Raising a lower bound with T1 and T2 operators, a few at a time: 6 electrons in 5 orbitals of 2-azabutadiene with its C1–C2–N–C4 dihedral at 120°

2-azabutadiene (C₃H₅N, SMILES C=CN=C, with its heavy atoms numbered from the left), turned about its C2–N bond so that the dihedral C1–C2–N–C4 is 120° (from 52°). Bond lengths in Å: C1–C2 1.33; C2–N 1.37. We keep 6 electrons in 5 atom-centred combinations of RHF/6-31G orbitals, and freeze the other 24. They are 1 = sp(C2→N), 2 = sp(N→C2), 3 = sp(N), 4 = p(C1), 5 = p(C2).

Let a_p and b_p remove an up and a down electron from orbital p, and E_pq = a_p†a_q + b_p†b_q. Then H = Σ h_pq E_pq + ½ Σ (pq|rs) (E_pq E_rs − δ_qr E_ps) is defined by these rounded integrals, with h_pq = h_qp and (pq|rs) = (qp|rs) = (rs|pq). Any others are set to zero. That can drop small repulsion integrals, apart from their mean field, which we add to h. With that and the rounding, this H is only a model of the active space. Energies are in millihartree.
h11 = −2584, h22 = −3102, h33 = −2762, h44 = −1634, h55 = −2264, h12 = −564, h13 = −53, h14 = 8, h15 = 16, h23 = −186, h24 = −1, h25 = 28, h34 = 11, h35 = 86, h45 = −112
(11|11) = 806, (11|22) = 548, (11|33) = 382, (11|44) = 315, (11|55) = 617, (22|22) = 979, (22|33) = 661, (22|44) = 237, (22|55) = 400, (33|33) = 760, (33|44) = 207, (33|55) = 307, (44|44) = 599, (44|55) = 330, (55|55) = 625
(12|12) = 15, (13|13) = 9, (15|15) = 67, (23|23) = 55, (25|25) = 2, (35|35) = 2, (45|45) = 6
(11|12) = 23, (11|13) = −40, (11|14) = −2, (11|23) = 23, (11|34) = −4, (11|35) = −2, (11|45) = −20, (22|12) = 8, (22|15) = −3, (22|23) = 35, (22|25) = −4, (22|34) = −9, (22|35) = −2, (22|45) = −10, (33|12) = −12, (33|13) = 28, (33|15) = −12, (33|23) = 31, (33|24) = −3, (33|25) = −4, (33|34) = −7, (33|35) = 5, (33|45) = −6, (44|12) = −4, (44|13) = −6, (44|15) = −2, (44|23) = 11, (44|34) = −5, (44|35) = 3, (44|45) = −12, (55|12) = 3, (55|13) = −29, (55|14) = −2, (55|23) = 17, (55|34) = −3, (55|35) = 3, (55|45) = −14
(12|13) = −3, (12|23) = 4, (12|35) = −3, (13|15) = −6, (13|23) = −3, (13|45) = 2, (14|15) = −6, (15|23) = −12, (15|25) = 2, (15|35) = −5, (23|24) = −2, (23|25) = −3, (23|34) = −2

E₀ is the lowest energy of this finite-basis H for N↑ = 3 up and N↓ = 3 down electrons. Write u_p = a_p†a_p and d_p = b_p†b_p for the occupations. ⟨H⟩ is linear in the moments, the expectation values of normal-ordered products, which make up the reduced density matrices (RDMs). As H is real, we can take the state to be real, so that a product and its adjoint have the same moment. We also average every state over exchanging up and down, so that ⟨d1⟩ = ⟨u1⟩ and so on. Minimizing ⟨H⟩ over all values of the moments that meet a chosen set of necessary conditions is a semidefinite program, and gives a lower bound (the variational 2-RDM method, or bootstrap).

The N-representability conditions that we impose are:
- Sum rules: ⟨(N↑ − 3)X⟩ = ⟨(N↓ − 3)X⟩ = 0, where X is 1, a_p†a_q or b_p†b_q.
- The square O†O has ⟨O†O⟩ ≥ 0 for every real combination O of the operators in a chosen basis, so that their moment matrix ⟨A†B⟩ is positive semidefinite. It has a block for each way of changing N↑ and N↓, up to exchanging them: a†a (with b†b and 1), a†b, aa, ba, a†a†, a†b†, a and a†. Complete blocks give the P (pair), Q (hole pair) and G (particle–hole) conditions.

For a cubic operator O, the three-body terms cancel in the anticommutator {O†, O} = O†O + OO†, which we take as its square. So ⟨{O†, O}⟩ ≥ 0 is one more condition on the same moments (Erdahl). Cubic operators in the basis get blocks of their own, with entries ⟨{A†, B}⟩. The blocks are a†aa (with b†ba) and b†aa, which if complete give the T2 condition, and aaa and baa, which give T1.

This H is small enough to diagonalize, so we do that first. To make a trial state, we take the main kets of the exact lowest state, and optimize and round their amplitudes. This trial state, which we don't normalize, gives an upper bound. In its kets, pq creates the singlet pair a_p†b_q† + a_q†b_p†, and pp creates a_p†b_p†.
ψ = 500|12 33 45⟩ + 487|22 33 45⟩ + 361|11 33 45⟩ + 344|12 33 44⟩ + 322|22 33 55⟩ + 321|22 33 44⟩ + 306|12 33 55⟩ + 272|11 33 44⟩ + 213|11 33 55⟩ + 140|22 34 55⟩ + 107|12 34 55⟩ − 105|22 35 44⟩ − 88|12 35 44⟩ + 61|11 34 55⟩ − 51|11 35 44⟩ + 24|15 24 33⟩ − 20|24 33 55⟩ + 18|22 44 55⟩ − 16|11 23 45⟩ − 15|11 23 55⟩ + 15|25 33 44⟩ − 14|11 22 45⟩ + 14|14 22 33⟩ − 13|11 22 44⟩ − 13|11 24 33⟩ − 12|14 33 55⟩ + 11|12 44 55⟩ − 11|33 44 55⟩ + 9|13 22 55⟩ + 9|15 33 44⟩ − 8|11 22 33⟩ − 8|11 22 55⟩ − 8|13 22 44⟩ − 6|11 24 55⟩ − 6|11 25 33⟩ + 6|14 22 55⟩ + 6|15 22 33⟩ − 6|15 23 44⟩ − 5|11 22 34⟩ + 5|11 44 55⟩ + 4|11 25 44⟩ + 4|13 22 45⟩ − 3|11 23 44⟩ − 3|15 22 44⟩
Its energy is U ≈ −10108.694, and its correlation energy, counted from the determinant of its most occupied natural orbitals, is 46. The orbitals hold 0.87, 1.14, 1.94, 1.05 and 1.01 electrons, each rounded separately. By the gap we mean U minus the lower bound, and by a gain or loss a rise or fall of the lower bound. We also use E₀ to judge our progress and decide when to stop.

We start with every linear and quadratic operator in the basis. The bound is then −10110.081.

At each step we look for single operators or small groups that would rule out the current minimizer, and shortlist them, mainly by cheap estimates that use ψ. We try each candidate by solving again, and keep the one that raises the bound most per operator. Those that we show or work through are picked afterwards: the winner, and a sample that favours large gains and violations. Choices are made before rounding, and ties or very near ties are broken arbitrarily. Gains, losses and computed bounds follow from the rounded gaps, so a very small gain or loss shows as zero. Moments, matrix entries, weights and other diagnostics are each rounded from unrounded values, so they can disagree in the last digits, or show as zero when small. Numbers are computed in floating point unless they are called proved. Proved bounds are rounded outwards, and the windows between them come from the printed numbers, as do percentages. By the minimizer we mean the optimal moments, taken near their analytic centre if they aren't unique.

The dual solution is a certificate: it writes ⟨H⟩ as the bound plus nonnegative terms, such as weighted squares. A term's slack is its value in ψ, so the slacks add up to the gap and show where the bound, or ψ, falls short. In a tight certificate, an operator's square can therefore have a large weight only if the operator nearly annihilates ψ. A certificate's split into squares isn't unique, so squares that we quote in different places can come from different splits.

Step 1. The gap is 1.387. We try 24 candidates, and show 5.
Slack in each block or other part of the certificate, leaving out any that rounds to zero: a†a 0.75, a†b 0.13, ba 0.04, a†a† 0.21, a†b† 0.26.
Terms with most slack, taking at most one from each block: the square of a3†a2 + b3†b2 − 0.89 a5†a1 − 0.91 + … with weight 76 has 0.36; the square of a1†a2† + 0.68 a4†a5† − 0.3 a3†a4† + 0.21 a3†a5† + … with weight 242 has 0.14; the square of a1†b2† − a2†b1† + 0.14 a3†b5† − 0.14 a5†b3† + … with weight 185 has 0.09.
Gains from some candidates: u1a5, b1†b5a1, d1a5, b2†b4a1 and b2†b5a2 → 0.025; b1†a2a1, b4†a2a1, b5†a4a1, b5†a3a2 and b5†a5a2 → 0.076; b1†a4a1, b2†a2a1, b2†a4a3, b2†a5a4 and b4†a4a1 → 0.092; b1†a4a1, b2†a4a2, b4†a5a4 and b5†a5a4 → 0.015; b5a2a1, b5a3a1, b1a4a1, b2a5a1 and b1a5a2 → 0.054.
A larger group can help where its members can't. So when progress is slow, we may also add many of a block's operators at once, and repeatedly drop those that the certificate needs least. Of the groups along the way that are small enough for one step (never over 14) and keep over 15% of the gain that the pruning starts with, we take the one that gains most per operator. Blocks that are hardly violated or lack fewer than four operators are left out. A dash means that the operators added gain too little to be worth pruning, or that pruning left no such group. In block a†aa the pruning starts from only 64 of the missing operators.
block | lowest eigenvalue if complete | missing operators | gain from all | group left by pruning | its gain | per operator
a†aa | −0.0030 | 175 | 1.363 | u1a2, u1a5, b1†b5a1, b1†b5a4, d1a5, b2†b4a1, b2†b5a2, b4†b2a1, b4†b1a2, d4a2 | 0.219 | 0.022
b†aa | −0.0018 | 50 | 1.270 | b1†a4a1, b1†a3a2, b1†a5a2, b2†a2a1, b2†a4a2, b4†a4a1, b4†a5a3, b5†a2a1, b5†a5a4 | 0.390 | 0.043
baa | −0.0017 | 50 | 1.175 | b1a2a1, b5a2a1, b5a4a1, b5a3a2, b2a4a2, b4a4a2, b1a5a2, b5a5a2, b1a4a3, b1a5a4, b4a5a4, b5a5a4 | 0.327 | 0.027
We keep b1†a4a1, b1†a3a2, b1†a5a2, b2†a2a1, b2†a4a2, b4†a4a1, b4†a5a3, b5†a2a1 and b5†a5a4.

Step 2. The gap is 0.997. We try 32 candidates, and show 7.
Slack by part: a†a 0.43, a†b 0.06, ba 0.05, a†a† 0.08, a†b† 0.14, b†aa 0.24.
Gains from some candidates: b2†a3a2 → 0.017; b2†a4a3 and b2†a5a4 → 0.033; b3†a4a3 → 0.016; b4†a5a1, b4†a5a2, b5†a4a1 and b5†a4a2 → 0.147; b4†a4a3 → 0.021; b4†a5a4 → 0.034; b5†a4a1 → 0.014.
We again add many operators at once and prune them. In block a†aa the pruning starts from only 64 of the missing operators.
block | lowest eigenvalue if complete | missing operators | gain from all | group left by pruning | its gain | per operator
a†aa | −0.0016 | 175 | 0.973 | – | – | –
b†aa | −0.0010 | 41 | 0.880 | b1†a4a3, b1†a5a4, b2†a3a2, b2†a4a3, b2†a5a4, b3†a4a2, b4†a5a1, b5†a4a2 | 0.338 | 0.042
baa | −0.0010 | 50 | 0.785 | b1a2a1, b5a2a1, b3a3a1, b4a4a1, b5a4a1, b5a3a2, b2a4a2, b1a5a2, b1a4a3, b3a4a3, b1a5a4, b4a5a4, b5a5a4 | 0.125 | 0.010
We keep b1†a4a3, b1†a5a4, b2†a3a2, b2†a4a3, b2†a5a4, b3†a4a2, b4†a5a1 and b5†a4a2.

If a square averages to −v at the minimizer, forcing it up to zero should raise the bound by about kv²/2, where k is its stiffness. A new operator often gains more than that, since it allows other squares too. One extra solve gives the stiffness of every square: 1/k = gᵀ(∇²Φ)⁻¹g, where g is the gradient of that average with respect to the independent moments, and Φ = −μ Σ log det is the interior-point solver's barrier, summed over the blocks and scalar inequalities, at the central path's point with μ = gap/200.

Step 3. The gap is 0.659. We try 30 candidates, and show 8.
Terms with most slack: the square of u2 + d2 − 0.8 u4 − 0.8 d4 + … with weight 181 has 0.09; the square of b1†a4a1 + 0.81 b2†a4a2 + 0.76 b5†a2a1 + 0.64 b5†a5a4 + … with weight 141 has 0.07; the square of a1†a2† − 0.58 a4†a5† − 0.37 a2†a3† + 0.29 a3†a5† + … with weight 321 has 0.044.
add | lowest eigenvector of the enlarged matrix | eigenvalue −v | eigenvector's square in ψ | k | kv²/2 | gain
b1†a3a1 | 0.5 b2†a2a1 + 0.5 b1†a5a4 − 0.4 b5†a5a4 + 0.3 b1†a3a1 + … | −0.00010 | 0.00018 | 3100000 | 0.016 | 0.022
b3†a3a2 | 0.5 b2†a5a4 + 0.5 b2†a2a1 − 0.5 b1†a5a4 + 0.05 b3†a3a2 + … | −0.000031 | 0.000084 | 12000000 | 0.006 | 0.011
b3†a5a4 | 0.5 b1†a4a1 + 0.5 b3†a5a4 + 0.4 b2†a4a2 + 0.4 b5†a5a4 + … | −0.00018 | 0.00016 | 810000 | 0.013 | 0.024
b4†a3a1, b4†a5a2 | 0.7 b2†a2a1 + 0.6 b4†a5a2 − 0.3 b4†a4a1 − 0.2 b1†a5a4 + … | −0.00048 | 0.000073 | 270000 | 0.031 | 0.053
b4†a5a2 | 0.6 b2†a2a1 − 0.5 b5†a2a1 − 0.4 b1†a5a4 + 0.08 b4†a5a2 + … | −0.000091 | 0.000090 | 5000000 | 0.021 | 0.033
b4†a5a2, b5†a4a1 | 0.5 b1†a5a4 − 0.5 b2†a2a1 + 0.4 b4†a5a1 + 0.3 b5†a4a1 + … | −0.00034 | 0.00016 | 330000 | 0.019 | 0.045
b4†a5a2, b5†a5a1 | 0.9 b2†a2a1 − 0.2 b5†a2a1 + 0.2 b4†a5a2 + 0.2 b5†a5a1 + … | −0.00017 | 0.00015 | 1400000 | 0.020 | 0.060
b5†a4a3 | 0.4 b2†a2a1 + 0.4 b5†a2a1 + 0.3 b1†a4a1 − 0.2 b5†a4a3 + … | −0.000051 | 0.000061 | 5000000 | 0.007 | 0.012
We keep b4†a5a2, which takes two electrons from sp(N→C2) and p(C2) and puts one into p(C1).

Step 4. The gap is 0.626. We try 26 candidates, and show 7.
Slack by part: a†a 0.27, a†b 0.05, ba 0.03, a†a† 0.05, a†b† 0.08, b†aa 0.15.
Gains from some candidates: b1†a2a1 → 0.008; b1†a3a1 → 0.025; b3†a5a2 → 0.009; b4†a3a1 → 0.020; b4†a4a3 → 0.019; b5†a4a1 → 0.012; b5†a5a1 → 0.027.
We again add many operators at once and prune them. In block a†aa the pruning starts from only 64 of the missing operators.
block | lowest eigenvalue if complete | missing operators | gain from all | group left by pruning | its gain | per operator
a†aa | −0.0011 | 175 | 0.602 | – | – | –
b†aa | −0.00069 | 32 | 0.509 | b1†a2a1, b1†a3a1, b1†a5a1, b2†a5a2, b3†a2a1, b3†a5a2, b3†a5a4, b4†a2a1, b5†a3a1, b5†a4a1, b5†a5a2, b5†a4a3, b5†a5a3 | 0.267 | 0.021
baa | −0.00058 | 50 | 0.425 | – | – | –
We keep b5†a5a1, which takes two electrons from sp(C2→N) and p(C2) and puts one into p(C2).

Step 5. The gap is 0.599. We try 27 candidates, and show 8.
add | eigenvector | −v | in ψ | k | kv²/2 | gain
b1†a3a1 | 0.6 b2†a2a1 − 0.4 b5†a5a4 + 0.3 b1†a5a4 + 0.3 b1†a3a1 + … | −0.00010 | 0.00014 | 2700000 | 0.014 | 0.024
b1†a5a3 | 0.5 b2†a5a4 + 0.4 b1†a4a1 + 0.4 b2†a4a2 + 0.04 b1†a5a3 + … | −0.000055 | 0.00014 | 8900000 | 0.013 | 0.015
b2†a5a3 | 0.5 b2†a5a4 + 0.5 b1†a4a1 + 0.4 b2†a4a2 − 0.06 b2†a5a3 + … | −0.000083 | 0.00013 | 6700000 | 0.023 | 0.021
b4†a2a1 | 0.7 b5†a2a1 + 0.5 b4†a2a1 + 0.4 b1†a5a4 + 0.1 b2†a4a3 + … | −0.000071 | 0.000042 | 500000 | 0.001 | 0.004
b4†a3a1 | 0.7 b2†a2a1 + 0.6 b4†a5a2 + 0.2 b5†a4a2 + 0.2 b4†a3a1 + … | −0.00018 | 0.000086 | 400000 | 0.006 | 0.010
b4†a4a3 | 0.7 b2†a2a1 − 0.4 b4†a5a3 − 0.3 b5†a5a4 + 0.2 b4†a4a3 + … | −0.000081 | 0.000088 | 4100000 | 0.013 | 0.028
b5†a5a2 | 0.7 b1†a5a4 + 0.4 b2†a2a1 − 0.3 b5†a5a4 + 0.08 b5†a5a2 + … | −0.000046 | 0.00014 | 3000000 | 0.003 | 0.006
b5†a5a3 | 0.7 b2†a2a1 + 0.3 b1†a5a4 + 0.3 b2†a5a4 − 0.1 b5†a5a3 + … | −0.000030 | 0.000088 | 9100000 | 0.004 | 0.011
We keep b4†a4a3, which takes two electrons from sp(N) and p(C1) and puts one into p(C1).

Step 6. The gap is 0.571. We try 29 candidates, and show 6.
add | eigenvector | −v | in ψ | k | kv²/2 | gain
b2†a3a1 | 0.5 b5†a2a1 − 0.5 b2†a5a4 − 0.3 b5†a5a4 − 0.1 b2†a3a1 + … | −0.000049 | 0.00011 | 2500000 | 0.003 | 0.008
b2†a5a1 | 0.6 b1†a4a1 + 0.5 b2†a4a2 + 0.4 b2†a2a1 + 0.1 b2†a5a1 + … | −0.000081 | 0.00014 | 3000000 | 0.010 | 0.019
b2†a5a3 | 0.6 b2†a5a4 + 0.5 b1†a4a1 + 0.4 b2†a4a2 − 0.06 b2†a5a3 + … | −0.000087 | 0.00010 | 6800000 | 0.026 | 0.024
b3†a5a4 | 0.5 b1†a4a1 + 0.5 b3†a5a4 + 0.4 b2†a4a2 + 0.4 b5†a5a4 + … | −0.00013 | 0.00013 | 900000 | 0.008 | 0.017
b5†a4a1 | 0.6 b1†a5a4 + 0.4 b5†a4a1 + 0.4 b4†a5a1 − 0.3 b4†a5a2 + … | −0.00019 | 0.00014 | 330000 | 0.006 | 0.007
b5†a5a3 | 0.7 b2†a5a4 + 0.3 b1†a4a1 + 0.3 b2†a4a2 − 0.2 b5†a5a3 + … | −0.000034 | 0.000089 | 4500000 | 0.003 | 0.005
We keep b2†a5a3, which takes two electrons from sp(N) and p(C2) and puts one into sp(N→C2).

Step 7. The gap is 0.547. We try 29 candidates, and show 7.
add | eigenvector | −v | in ψ | k | kv²/2 | gain
b1†a4a2, b5†a4a1, b5†a4a3 | 0.6 b1†a5a4 + 0.4 b5†a4a1 + 0.4 b4†a5a1 − 0.3 b5†a4a3 + … | −0.00031 | 0.000050 | 440000 | 0.021 | 0.033
b1†a5a3 | 0.5 b1†a4a1 + 0.5 b2†a5a4 + 0.5 b2†a4a2 − 0.2 b1†a5a3 + … | −0.000088 | 0.000063 | 2500000 | 0.010 | 0.019
b2†a5a1 | 0.6 b1†a4a1 + 0.5 b2†a4a2 + 0.4 b2†a2a1 + 0.1 b2†a5a1 + … | −0.000075 | 0.00011 | 3300000 | 0.009 | 0.017
b3†a2a1 | 0.6 b3†a2a1 − 0.5 b5†a2a1 − 0.3 b1†a5a4 + 0.3 b4†a5a3 + … | −0.00011 | 0.00010 | 1500000 | 0.009 | 0.020
b3†a4a1 | 0.6 b1†a4a1 + 0.5 b2†a4a2 − 0.3 b1†a5a4 − 0.1 b3†a4a1 + … | −0.000049 | 0.000073 | 5100000 | 0.006 | 0.011
b3†a5a4 | 0.5 b3†a5a4 + 0.5 b1†a4a1 + 0.4 b2†a4a2 + 0.4 b5†a5a4 + … | −0.00014 | 0.00011 | 860000 | 0.008 | 0.019
b5†a4a1 | 0.6 b1†a5a4 + 0.4 b4†a5a1 + 0.4 b5†a4a1 − 0.4 b2†a5a4 + … | −0.00019 | 0.00013 | 360000 | 0.006 | 0.009
We keep b3†a2a1, which takes two electrons from sp(C2→N) and sp(N→C2) and puts one into sp(N).

Step 8. The gap is 0.527. We try 29 candidates, and show 4.
Gains from some candidates: b1†a3a1 → 0.013; b1†a5a3 → 0.018; b2†a5a1 → 0.016; b5†a4a1 → 0.009.
We again add many operators at once and prune them. In block a†aa the pruning starts from only 64 of the missing operators.
block | lowest eigenvalue if complete | missing operators | gain from all | group left by pruning | its gain | per operator
a†aa | −0.00079 | 175 | 0.503 | – | – | –
b†aa | −0.00054 | 28 | 0.410 | b1†a3a1, b2†a3a1, b2†a5a1, b2†a5a2, b3†a4a3, b3†a5a3, b3†a5a4, b4†a2a1, b4†a3a1, b5†a4a3 | 0.223 | 0.022
baa | −0.00043 | 50 | 0.341 | – | – | –
We keep b1†a3a1, b2†a3a1, b2†a5a1, b2†a5a2, b3†a4a3, b3†a5a3, b3†a5a4, b4†a2a1, b4†a3a1 and b5†a4a3.

Step 9. The gap is 0.304. We try 24 candidates, and show 7.
Slack by part: a†a 0.121, a†b 0.022, ba 0.014, a†a† 0.011, a†b† 0.045, b†aa 0.091.
add | eigenvector | −v | in ψ | k | kv²/2 | gain
b1†a2a1 | 0.4 b4†a5a2 + 0.4 b1†a2a1 − 0.4 b1†a5a4 + 0.4 b5†a2a1 + … | −0.000045 | 0.000040 | 2800000 | 0.003 | 0.008
b1†a4a2 | 0.5 b1†a5a4 − 0.5 b2†a2a1 − 0.3 b3†a5a4 + 0.03 b1†a4a2 + … | −0.000012 | 0.000041 | 14000000 | 0.001 | 0.002
b1†a5a3, b3†a5a2, b4†a5a4 | 0.4 b3†a4a3 + 0.3 b4†a5a4 − 0.3 b3†a2a1 + 0.3 b2†a3a2 + … | −0.00016 | 0.000071 | 1400000 | 0.018 | 0.050
b2†a4a1 | 0.7 b1†a5a4 − 0.4 b3†a5a4 − 0.3 b4†a5a2 − 0.04 b2†a4a1 + … | −0.000025 | 0.000057 | 7700000 | 0.002 | 0.005
b4†a3a2 | 0.6 b4†a2a1 − 0.5 b5†a2a1 + 0.3 b1†a5a4 + 0.1 b4†a3a2 + … | −0.000081 | 0.000029 | 6800000 | 0.022 | 0.030
b5†a3a1 | 0.4 b2†a2a1 + 0.4 b5†a2a1 + 0.4 b2†a5a4 + 0.05 b5†a3a1 + … | −0.000037 | 0.000022 | 7300000 | 0.005 | 0.010
b5†a4a1 | 0.5 b1†a5a4 + 0.3 b4†a5a1 − 0.3 b4†a5a2 + 0.3 b5†a4a1 + … | −0.00010 | 0.000049 | 990000 | 0.005 | 0.011
We keep b4†a3a2, which takes two electrons from sp(N→C2) and sp(N) and puts one into p(C1).

Step 10. The gap is 0.274. We try 23 candidates, and show 8.
add | eigenvector | −v | in ψ | k | kv²/2 | gain
b1†a5a1 | 0.5 b2†a5a2 + 0.5 b1†a5a1 − 0.3 b2†a2a1 − 0.3 b1†a4a1 + … | −0.000068 | 0.000040 | 2600000 | 0.006 | 0.014
b1†a4a2 | 0.7 b2†a2a1 − 0.3 b2†a5a4 + 0.2 b3†a5a4 − 0.025 b1†a4a2 + … | −0.0000092 | 0.000029 | 15000000 | 0.001 | 0.002
b1†a5a3 | 0.6 b2†a5a4 − 0.3 b2†a5a3 + 0.3 b1†a4a1 − 0.2 b1†a5a3 + … | −0.000086 | 0.000061 | 2800000 | 0.010 | 0.019
b2†a4a1 | 0.5 b1†a5a4 − 0.4 b2†a2a1 − 0.4 b3†a5a4 − 0.03 b2†a4a1 + … | −0.000014 | 0.000040 | 9600000 | 0.001 | 0.003
b3†a3a1 | 0.5 b3†a2a1 + 0.4 b3†a3a1 + 0.3 b5†a5a1 + 0.3 b4†a4a1 + … | −0.00011 | 0.000025 | 1900000 | 0.011 | 0.017
b3†a5a1 | 0.4 b3†a2a1 − 0.4 b3†a4a3 − 0.3 b2†a3a2 + 0.08 b3†a5a1 + … | −0.000089 | 0.000054 | 3100000 | 0.012 | 0.020
b3†a5a2 | 0.5 b3†a2a1 + 0.3 b5†a4a2 − 0.3 b2†a3a2 − 0.1 b3†a5a2 + … | −0.00011 | 0.000046 | 1800000 | 0.011 | 0.022
b4†a4a2 | 0.4 b4†a5a2 − 0.4 b1†a5a4 − 0.4 b4†a5a3 + 0.1 b4†a4a2 + … | −0.000083 | 0.000051 | 3200000 | 0.011 | 0.016
We keep b3†a5a2, which takes two electrons from sp(N→C2) and p(C2) and puts one into sp(N).

In tables, O combines the new operators, and perhaps some already in the basis, so that its square has a negative average at the minimizer.

Steps 11 to 22, showing only what we keep:
step | gap | add | O | ⟨{O†, O}⟩ | in ψ | gain
11 | 0.252 | b1†a5a3 | (no short one found with round coefficients and a sizeable violation) | – | – | 0.021
12 | 0.231 | b5†a3a1 | (no short one found with round coefficients and a sizeable violation) | – | – | 0.017
13 | 0.214 | b1†a5a1 | (no short one found with round coefficients and a sizeable violation) | – | – | 0.013
14 | 0.201 | b5†a3a2 | (no short one found with round coefficients and a sizeable violation) | – | – | 0.013
15 | 0.188 | b1†a4a2, b2†a4a1 | (no short one found with round coefficients and a sizeable violation) | – | – | 0.024
16 | 0.164 | b4†a5a4 | (no short one found with round coefficients and a sizeable violation) | – | – | 0.012
17 | 0.152 | b3†a5a1 | (no short one found with round coefficients and a sizeable violation) | – | – | 0.007
18 | 0.145 | b1†a2a1 | (no short one found with round coefficients and a sizeable violation) | – | – | 0.005
19 | 0.140 | b3†a4a1 | (no short one found with round coefficients and a sizeable violation) | – | – | 0.007
20 | 0.133 | b5†a5a3 | (no short one found with round coefficients and a sizeable violation) | – | – | 0.005
21 | 0.128 | b5†a4a1 | (no short one found with round coefficients and a sizeable violation) | – | – | 0.004
22 | 0.124 | b5†a5a2 | (no short one found with round coefficients and a sizeable violation) | – | – | 0.005

With 47 operators added, the bound is −10108.813 and the gap is 0.119. We stop here, after trying two more steps and undoing them, because they gain little per operator. The first one's best candidate, b3†a3a1, would gain only 0.001. Adding many operators at once and pruning them gives no better small group.

To judge what completing one block would gain, we can add up kv²/2 over the negative eigenvectors that it would have at the last minimizer:
block | lowest eigenvalue | Σ kv²/2 | gain
a†aa | −0.000091 | 0.073 | 0.096
b†aa | −0.000011 | 0.001 | 0.002
aaa | 0 | 0 | 0.000
baa | −0.000046 | 0.018 | 0.018
Completing every cubic block would leave a gap of 0.023.

The sum-of-squares certificate for the conditions that we chose, rounded to rational numbers and verified in exact arithmetic, proves E₀ ≥ −10108.813. These are some of its main squares:
weight | operator | slack
438 | b2†a5a4 − 0.51 b3†a2a1 + 0.35 b5†a4a3 + 0.33 b5†a2a1 + … | 0.005
318 | b4†a2a1 + 0.49 b5†a2a1 − 0.37 b3†a4a3 + 0.35 b3†a5a3 + … | 0.006
285 | b1†a4a1 + 0.9 b2†a4a2 − 0.58 b2†a5a2 − 0.51 b1†a5a1 + … | 0.003
279 | b2†a2a1 + 0.55 b1†a2a1 + 0.43 b2†a3a1 + 0.34 b1†a3a1 + … | 0.004
181 | b3†a4a3 − 0.56 b3†a5a3 + 0.36 b4†a5a2 + 0.35 b3†a5a4 + … | 0.003
166 | b1†a5a4 − 0.66 b5†a5a1 − 0.56 b4†a4a1 + 0.41 b3†a5a2 + … | 0.005
To see why b1†a4a1 and b2†a4a2 go together, note that b1†a4a1|12 33 45⟩ = −b2†a4a2|12 33 45⟩ and b1†a4a1|15 24 33⟩ = b2†a4a2|12 33 45⟩. In ψ, |12 33 45⟩ and |15 24 33⟩ have amplitudes 500 and 24, so they cancel in b1†a4a1 + 0.95 b2†a4a2. Its square averages to 0.0008 in ψ, against 0.27 for b1†a4a1 alone.
Note that b2†a3a1|11 33 45⟩ = −b1†a3a1|12 33 45⟩. These kets have amplitudes 361 and 500 in ψ, so they cancel in b2†a3a1 + 0.72 b1†a3a1. Its square averages to 0.030 in ψ, against 0.16 for b2†a3a1 alone.
Note that (b4†a4a1)†|12 33 45⟩ = −(b5†a5a1)†|12 33 45⟩ and (b4†a4a1)†|15 24 33⟩ = (b5†a5a1)†|12 33 45⟩. In ψ, |12 33 45⟩ and |15 24 33⟩ have amplitudes 500 and 24, so they cancel in the adjoint of b4†a4a1 + 0.95 b5†a5a1. Its square averages to 0.029 in ψ, against 0.33 for b4†a4a1 alone.

With the trial state, we have proved −10108.813 ≤ E₀ ≤ −10108.693, a window of 0.120, or 0.26% of ψ's correlation energy. Our earlier diagonalization gave E₀ ≈ −10108.713, so the lower bound is off by 0.100 and the upper by 0.020.